A lower bound worked in full for AlF₂⁻, (4e, 3o)

The model geometry is C2v, with these bond lengths in Å: each Al–F 1.73. Angle: F1–Al–F2 101°. H is the Coulomb Hamiltonian of 4 electrons in the 3 natural orbitals of a ¹A₁ CASSCF/cc-pVDZ solution, with 14 inner orbitals (8 a₁, 1 b₁, 5 b₂) kept full.

Orbitals (C2v labels; main atomic weights; outer means beyond the valence shells):
1 (b₁): π(Al–F); F 2p 93%
2 (a₂): nonbonding π; F 2p 99%
3 (b₁): partly outer F p

With E_pq = Σ_σ a†_pσ a_qσ, and leaving out the constant energy of the nuclei and inner orbitals, H = Σ h_pq E_pq + ½ Σ (pq|rs)(E_pq E_rs − δ_qr E_ps). The integrals below, rounded to whole millihartrees (mEh), define this finite model, whose lower bounds say nothing about the continuum. Those not related to them by permutation symmetry are zero.
h₁₁ = −1591, h₂₂ = −1601, h₃₃ = −409, h₁₃ = −245
(11|11) = 499, (22|22) = 527, (33|33) = 405, (11|22) = 512, (11|33) = 436, (22|33) = 444
(12|12) = 315, (13|13) = 92, (23|23) = 99
(11|13) = 119, (12|23) = 138, (13|22) = 129, (13|33) = 90

Enclose its lowest singlet energy E by a trial state and a certificate short enough to check.

Energy bounds are rounded outwards (lower ones down, upper ones up), and floors on eigenvalues are rounded down. Gaps come from the printed energies.

The determinant Φ with occupations |220⟩ has E₀ = 2h₁₁ + 2h₂₂ + (11|11) + (22|22) + 4(11|22) − 2(12|12) = −3940. These orthogonal functions have its spin:
E₃₂²Φ/2, with coupling to Φ (23|23) = 99, lies −2h₂₂ + 2h₃₃ − (22|22) + (33|33) − 4(11|22) + 4(11|33) + 2(12|12) − 2(13|13) = 2404 above it
E₃₁²Φ/2, with coupling to Φ (13|13) = 92, lies −2h₁₁ + 2h₃₃ − (11|11) + (33|33) − 4(11|22) + 4(22|33) + 2(12|12) − 2(23|23) = 2430 above it
On Φ and these, H − E₀ has the lower triangle [0; 99, 2404; 92, 315, 2430]. The coefficients 1, −0.04, −0.03 give E ≤ −3940 − 6.6506/1.0025 ≤ −3946.63. Full CI, which is numerically exact, gives E ≤ −3946.675, so the correlation energy E₀ − E is 6.675 mEh.

On 4 electrons, H is a sum over pairs of K = (h + h′)/3 + v, where h and h′ act on the pair's two electrons and v is their repulsion. A singlet has on average 3 singlet and 3 triplet pairs. Each costs at least K's lowest eigenvalue for its spin (the D condition). The normalized pair 11 has 2×(−1591)/3 + 499 = −561.7, and 12 has (−1591 − 1601)/3 + 512 ± 315. Here are K's blocks, as rounded lower triangles, each with a floor on its eigenvalues that was proved by exact elimination.
Singlet 11, 13, 22, 33: [−561.7; 52.8, −138.7; 315.0, 195.2, −540.3; 92.0, 11.8, 99.0, 132.3] ≥ −880.1
Singlet 12, 23: [−237.0; 185.3, −127.0] ≥ −375.4
Triplet 12, 23: [−867.0; 90.7, −325.0] ≥ −881.8
Triplet 13: at least −322.7
So E ≥ −3×880.1 − 3×881.8 = −5285.7, a gap of 20060% of the correlation energy.

Holes give the Q condition. The full shell has the Fock elements F₁₁ = −1591 + 499 + 2×512 − 315 + 2×436 − 92 = 397, F₂₂ = −1601 + 527 + 2×512 − 315 + 2×444 − 99 = 424, F₃₃ = −409 + 405 + 2×436 − 92 + 2×444 − 99 = 1565 and F₁₃ = 84, and the energy tr(h + F) = −1215. Its 2 holes have −F for h and the same repulsion, and form one singlet pair.
Singlet 11, 13, 22, 33: [−295.00; 49.50, −1434.00; 315.00, 195.16, −321.00; 92.00, 8.49, 99.00, −2725.00] ≥ −2731.68
Singlet 12, 23: [6.00; 183.00, −1446.00] ≥ −1468.71
So E ≥ −1215 − 2731.68 = −3946.68, which is exact but for rounding, since any state of one pair is allowed.